Periodic minorants for the fluxonium potential 0.5φ² − 10 cos φ + cos 2φ

A Josephson junction shunted by an inductor, at zero flux, has H = 4n² + V in units of its charging energy, with V = 0.5φ² − 10 cos φ + cos 2φ. Here n = −i d/dφ, and φ runs over the whole line. Bound the two lowest levels, E₀ and E₁.

Bounds, including those on π² and E₁ − E₀, are rounded outwards (lower ones down, upper ones up). Gaps come from the printed numbers.

Replacing the cosines by −11 leaves an oscillator of frequency √8, so E₀ ≥ −9.59 and E₁ ≥ −6.76. To do better, take a whole number M, put z = cos(φ/M), and keep the first J of the positive terms in φ² = M²[2(1 − z) + (1/3)(1 − z)² + (4/45)(1 − z)³ + …], for |φ| ≤ πM. Neumann cuts at ±πM only lower the levels, so in each parity the lesser of the inner level and the least V outside is a lower bound. With M = 3, V > 33.1 outside, as π² > 9.8, and J = 1 gives V ≥ 32z⁶ − 48z⁴ − 40z³ + 18z² + 21z + 8 inside. The inner problem's lowest even and odd states ψ have the sign of a factor G, so μₜ = ∫zᵗGψ dφ are moments of a positive measure (Handy and Bessis). Write (H − E)Gh(z) = GR, with primes for d/dz. Then ∫GRψ dφ = 0 is their recursion.
For E₀, with G = 1 and μ₀ = 1:
  R = ((4/9)z² − 4/9)h″ + (4/9)zh′ + (32z⁶ − 48z⁴ − 40z³ + 18z² + 21z + 8 − E)h
  32μₜ₊₆ − 48μₜ₊₄ − 40μₜ₊₃ + 18μₜ₊₂ + 21μₜ₊₁ + [(4/9)(t² + 18) − E]μₜ − (4/9)t(t − 1)μₜ₋₂ = 0
  μ₆ = (−8 + E − 21μ₁ − 18μ₂ + 40μ₃ + 48μ₄)/32
  μ₇ = (−76μ₁ + 9Eμ₁ − 189μ₂ − 162μ₃ + 360μ₄ + 432μ₅)/288
  μ₈ = (−200 + 27E − 567μ₁ − 662μ₂ + 18Eμ₂ + 702μ₃ + 972μ₄ + 720μ₅)/576
At E = −5.6,
  h = z⁴ − 2.6z³ + 2.64z² − 1.25z + 0.2395
  h′ = 4z³ − 7.8z² + 5.28z − 1.25
  h″ = 12z² − 15.6z + 5.28
  R = 32z¹⁰ − 83.2z⁹ + 36.48z⁸ + 44.8z⁷ + 2.944z⁶ − 71.4z⁵ + (58652/1125)z⁴ − 22.4z³ + 13.325z² − (100669/18000)z + 6829/7500
R is positive for −1 < z < 1. As h > 0 too, the local energy E + R/h exceeds E, and E₀ > −5.6 (Barta).
For E₁, with G = sin(φ/6) and μ₀ = 1:
  R = ((4/9)z² − 4/9)h″ + ((8/9)z + 4/9)h′ + (32z⁶ − 48z⁴ − 40z³ + 18z² + 21z + 73/9 − E)h
  32μₜ₊₆ − 48μₜ₊₄ − 40μₜ₊₃ + 18μₜ₊₂ + 21μₜ₊₁ + [(1/9)(4t² + 4t + 73) − E]μₜ + (4/9)tμₜ₋₁ − (4/9)t(t − 1)μₜ₋₂ = 0
  μ₆ = (−73 + 9E − 189μ₁ − 162μ₂ + 360μ₃ + 432μ₄)/288
  μ₇ = (−4 − 81μ₁ + 9Eμ₁ − 189μ₂ − 162μ₃ + 360μ₄ + 432μ₅)/288
  μ₈ = (−203 + 27E − 583μ₁ − 680μ₂ + 18Eμ₂ + 702μ₃ + 972μ₄ + 720μ₅)/576
At E = 2.3,
  h = z⁸ − 0.6z⁷ − 0.8z⁶ + 0.7z⁵ + 0.16z⁴ − 0.15z³ + 0.06z² − 0.086z + 0.0402
  h′ = 8z⁷ − 4.2z⁶ − 4.8z⁵ + 3.5z⁴ + 0.64z³ − 0.45z² + 0.12z − 0.086
  h″ = 56z⁶ − 25.2z⁵ − 24z⁴ + 14z³ + 1.92z² − 0.9z + 0.12
  R = 32z¹⁴ − 19.2z¹³ − 73.6z¹² + 11.2z¹¹ + 85.52z¹⁰ + 3.8z⁹ − (10327/450)z⁸ − (47287/2250)z⁷ − (273953/11250)z⁶ + (111851/4500)z⁵ + (315329/22500)z⁴ − (85549/9000)z³ − (12203/7500)z² + (541/750)z + 63923/450000
R is positive for −1 < z < 1, with minimum 9.4×10⁻⁴ at z ≈ 0.849. Also h > 0, so E₁ > 2.3.

The table has the best bounds found for other M and J too, each with an exactly checked h. Diagonalization guides the choice of M, E and the highest moment, and the times leave out the lower orders run first. The gap is from E₀'s lower bound to its best upper bound, which is given below, relative to E₁ − E₀ ≈ 7.62.

M | J | highest moment in either parity | E₀ ≥ | E₁ ≥ | gap | seconds
3 | 1 | 24 | −5.1787 | 2.426 | 5.1×10⁻⁴ | 0.6
3 | 2 | 32 | −5.17498 | 2.4467 | 2.1×10⁻⁵ | 1
4 | 1 | 32 | −5.1771 | 2.435 | 3.0×10⁻⁴ | 1
4 | 3 | 40 | −5.1748246 | 2.448009 | 3.7×10⁻⁷ | 2
5 | 4 | 48 | −5.17482198 | 2.44803334 | 2.6×10⁻⁸ | 4
6 | 8 | 48 | −5.1748249 | 2.4480324 | 4.1×10⁻⁷ | 5

For M = 4 and J = 3 the potential is (5760z⁸ − 11520z⁶ + 3600z⁴ − 32z³ + 2376z² − 1056z + 467)/45. Moments up to z⁸, z¹², z¹⁶, z²⁰, z²⁴ and z³² give E₀ ≥ −9.1, −5.53, −5.1847, −5.1789, −5.17505 and −5.1748246.

From above, a Gaussian of variance v, and φ times it, have the energies
  1/v + 0.5v − 10 exp(−0.5v) + exp(−2v)
  3/v + 1.5v − 10(1 − v) exp(−0.5v) + (1 − 4v) exp(−2v)

oscillator states of each parity | v | E₀ ≤ | E₁ ≤
1 | 0.4 | −5.03 | 2.92
4 | 0.7 | −5.174803 | 2.44819
12 | 0.7 | −5.17482178 | 2.44803375
45 | 0.6 | −5.17482178 | 2.44803375

So the best bounds put the transition energy E₁ − E₀ in [7.62285512, 7.62285573].